Stretching zero-point energy of HCdBr

Consider the 2 bonds of HCdBr, leaving out all other motion: 1 is Cd–Br (2.439 Å, a = 1.33 Å⁻¹); 2 is Cd–H (1.657 Å, a = 1.38 Å⁻¹). With Δrᵢ a bond's extension and aᵢ its Morse parameter, let xᵢ = aᵢΔrᵢ ∈ ℝ, pᵢ = −i∂/∂xᵢ and yᵢ = 1 − exp(−xᵢ). Wilson's kinetic matrix and B3LYP/def2-TZVPP force constants, rounded and without couplings under 0.4%, give symmetric matrices g and f. In cm⁻¹, H = p·gp + y·fy, with

p·gp = 0.64p₁² + 32.1p₂² − 0.54p₁p₂,
y·fy = 24900y₁² + 27000y₂² − 220y₁y₂.

Bound its lowest eigenvalue E. All claims are about this model, not about experiment.

Bounds, including any figure marked "at least" or "at most", are rounded outwards (lower ones down, upper ones up); within lower bounds, ε and d·η/2 are rounded up, and the bonds' energies down, while the full N is shrunk slightly. The percentages below come from the printed numbers.

Uncoupled, each bond would be a Morse oscillator with energy √(gᵢᵢfᵢᵢ) − gᵢᵢ/4, in all 126.0779 + 922.9422 = 1049.0201. Since |2gᵢⱼpᵢpⱼ| ≤ ε(gᵢᵢpᵢ² + gⱼⱼpⱼ²) for ε = |gᵢⱼ|/√(gᵢᵢgⱼⱼ), and likewise for f, paying for the cross terms leaves the shares (0.94, 0.94) of the gᵢᵢ and (0.995, 0.995) of the fᵢᵢ. So E ≥ 121.93 + 892.8 = 1014.73, and with one quantum in bond 1 the next level is at least 1257.7.

Completing a square with any vector field F(x) gives p·gp ≥ div F − F·g⁻¹F. Take F = N(y − η) for a matrix N with diagonal d, so that div F = Σdᵢ(1 − yᵢ), and put η = f⁻¹d/2. What remains is a quadratic form, and

E ≥ tr N − d·η/2 whenever f − Nᵀg⁻¹N ⪰ 0.

For N = diag(115.3, 919.6) that matrix has the pivots 4050, 0.220, and E ≥ 1034.9 − 7.98. The choice N = √(gf) makes the matrix vanish. Its trace is half the sum of the harmonic frequencies 252.0, 1862.1, which before their rounding is at least 1057.03478. It has d = (126.09, 930.95) and η = (0.00261, 0.0173), whose unrounded values give d·η/2 ≤ 8.19402. A rounded version that passes the test exactly is N = [126.08, −6.96; −9.7, 930.92], which gives 1048.806.

From above, take the product of exp(−bᵢ(1 − mᵢ)xᵢ + bᵢyᵢ), with b = (197.2, 29) and means ⟨y⟩ = m = (0.00261, 0.0173). Its energy is 520.337 (kinetic) + 520.433 (variances) + 8.241 (m·fm). Ritz's method multiplies it by polynomials in y. Each distance below is to the best opposite bound, 1048.840977 or 1048.840979, relative to the anharmonic correction 8.19402.

method | bound | distance | time
N diagonal | ≥ 1026.92 | 268% | 20 ms
N full (4 entries) | ≥ 1048.84076 | 0.0027% | 1 ms
degree 0 (1 function) | ≤ 1049.02 | 2.2% | 10 ms
degree 2 (6 functions) | ≤ 1048.8435 | 0.031% | 10 ms
degree 4 (15 functions) | ≤ 1048.840984 | 8.5×10⁻⁵% | 10 ms
degree 6 (28 functions) | ≤ 1048.840979 | 2.4×10⁻⁵% | 10 ms

Temple's inequality, with the variance 0.0002381 at degree 6 and the next level's bound 1257.7, gives E ≥ 1048.840977. That beats the full N. So 1048.840977 ≤ E ≤ 1048.840979 for HCdBr, and the uncoupled value is too high by at least 0.17.

Relative to the diagonal, bonds 1 and 2 are coupled by −0.060 in g and −0.004 in f, and their y's have correlation −0.018 in the Ritz state. Ignoring it costs at most 22 from below (N diagonal) and at most 0.18 from above (a product).

For other masses, recalculate the full N, and the Ritz value at degree 6 with b and m adapted to the new g. A deuteron on bond 2 makes g₂₂ = 16.19 and 782.84609 ≤ E ≤ 782.84651.

Gaps and ratios use the printed bounds unless stated. Intermediate decimals and uncertified values are each rounded from full precision. The final lower bound is from Temple's inequality. The rounded N that is printed proves less.